Bounds on the strength of the ¹A₁ → ¹B₂ line of 2H-isoindole

2H-Isoindole, C₈H₇N, has the SMILES c1ccc2c[nH]cc2c1, whose order numbers its heavy atoms. It is held planar, with these (y, z) in Å and their images under y → −y: C1 (−0.72, −2.09), C3 (1.43, −0.92), C4 (0.73, 0.32), C5 (1.14, 1.65), N6 (0, 2.42). Hydrogens lie on the outer bisectors, with C–H = 1.09 Å and N–H = 1.01 Å. Ĥ is the Coulomb Hamiltonian of 8 of its 10 valence π electrons (54 electrons in all are frozen) in 8 orbitals: π₂² π₃² π₄² π₅² of Hartree–Fock (RHF) in 6-31G, and the 4 virtual π combinations closest to the STO-3G space. Its rounded integrals define a finite-basis problem, not the continuum one. Energies are in mEh, with totals counted from E(RHF) = −361.310 Eh. The Fock levels are π₂ −464 (19% each on C1 and C2), π₃ −367 (20% each on C3 and C9), π₄ −317 (22% each on C4 and C8), π₅ −248 (26% each on C5 and C7), π₆ 187 (19% each on C3 and C9), π₇ 286 (23% each on C1 and C2), π₈ 328 (17% each on C5 and C7) and π₉ 484 (19% each on C4 and C8). Percentages are uncertified weights of orbitals on atoms and, below, of vectors in excitations i → a of the RHF determinant (only the largest are listed). The active orbitals are then relaxed to minimize the mean energy of the two states below (CASSCF), and keep their names.

ψ₀ is the lowest of 900 ¹A₁ states and ψ₁ the lowest of 864 ¹B₂ states (in C₂v), ω above it. Bound T = |⟨ψ₁|Σy|ψ₀⟩|, with the sum over electrons, in bohr, and this component's oscillator strength f = ⅔ωT² (ω in Eh), given sharp floors under the next level of each symmetry. The trial pairs φ₀, φ₁ start from the determinant with RHF's occupations and its best combination of single excitations (rank 0/1), and are improved by the Ritz method in their Krylov spaces. Bounds are rounded outwards. Widths are taken from the printed bounds; other table entries, intermediate steps and diagnostics use unrounded values.

As an exception, the bounds on f come from the printed ones on T and ω. The sines s₀ and s₁ and the margin e are rounded up, and the percentage after “at least” down.

ψ₁ is 68% π₅ → π₆, 7.5% π₅ → π₈ and 4.9% π₃ → π₆. The second levels, rounded down and proved by untimed Cholesky factorizations, are β = 99 for ¹A₁ (40% π₄ → π₆) and 158 for ¹B₂ (28% π₃ → π₆). Filling the highest eigenvalues of y in these orbitals, 2.76, 1.93, 1.41 and 1.1, with 8 electrons gives ‖Σy‖ ≤ 14.4.

A trial state with mean energy E and spread σ is within an angle tan θ ≤ σ/(β − E) of its target; call the resulting sines s₀ and s₁. Let t = |⟨φ₁|Σy|φ₀⟩|, and let Δ_j = √(‖Σy φ_j‖² − t²) be the size of whatever else the operator makes of φ_j. Splitting each ψ along and across its φ, Cauchy–Schwarz puts T within e = s₁Δ₀ + s₀Δ₁ + s₀s₁‖Σy‖ of t cos θ₀ cos θ₁.

At Krylov 16, tan θ₀ ≤ 0.07285/(99 + 90.10) and tan θ₁ ≤ 6.032/(158 − 131.54), so s₀ = 0.000386 and s₁ = 0.223. There t = 0.9924, Δ₀ = 2.26 (38% π₃ → π₈ and 25% π₄ → π₇) and Δ₁ = 3.04 (32% π₅² → π₆² and 12% π₃ π₅ → π₆ π₈). So e = 0.223×2.26 + 0.000386×3.04 + 0.000386×0.223×14.4 ≈ 0.51, and T lies between 0.9750×0.9924 − e and 0.9924 + e, in [0.4, 1.5]. Temple's corrections σ²/(β − E) are 2.81×10⁻⁵ and 1.37, which put ω in [220.2, 221.7] about E₁ − E₀ = 221.64.
trial pair | dimensions | ms | t | Δ₀ | Δ₁ | s₀ | s₁ | T | ω | f
rank 0/1 | 1/8 | 0.3 | 1.610 | 2.71 | 3.45 | no bound, as E > β | – | – | – | –
Krylov 2 | 2/2 | 2 | 1.396 | 2.32 | 3.14 | 0.551 | 0.996 | [0, 14] | [−761, 299] | ≤ 40
Krylov 4 | 4/4 | 4 | 1.200 | 2.20 | 3.09 | 0.188 | 0.889 | [0, 6.2] | [146, 233] | [0, 6.0]
Krylov 6 | 6/6 | 5 | 1.128 | 2.21 | 3.13 | 0.0673 | 0.711 | [0, 3.6] | [200, 226] | [0, 2.0]
Krylov 8 | 8/8 | 7 | 1.095 | 2.22 | 3.16 | 0.0262 | 0.535 | [0, 2.6] | [213, 224] | [0, 1.1]
Krylov 12 | 12/12 | 10 | 1.065 | 2.23 | 3.12 | 0.00233 | 0.473 | [0, 2.2] | [214.8, 222.3] | [0, 0.72]
Krylov 16 | 16/16 | 13 | 0.9924 | 2.26 | 3.04 | 0.000386 | 0.223 | [0.4, 1.5] | [220.2, 221.7] | [0.02, 0.34]
Krylov 24 | 24/24 | 19 | 0.9615 | 2.28 | 3.02 | 6.71×10⁻⁶ | 0.00961 | [0.939, 0.984] | [221.571, 221.575] | [0.130, 0.144]

At Krylov 24, 99.9% of e comes from the upper state's angle alone; the upper state is 27 below its β, and the lower one 189. T's interval, of first order in the errors, is 4.7% of its middle wide, while ω's, of second order, is 0.0018%. This space has no diffuse or outer correlating orbitals, so the real line can lie far from the model's. The starting pair gives f = 0.357, at least 147% too high.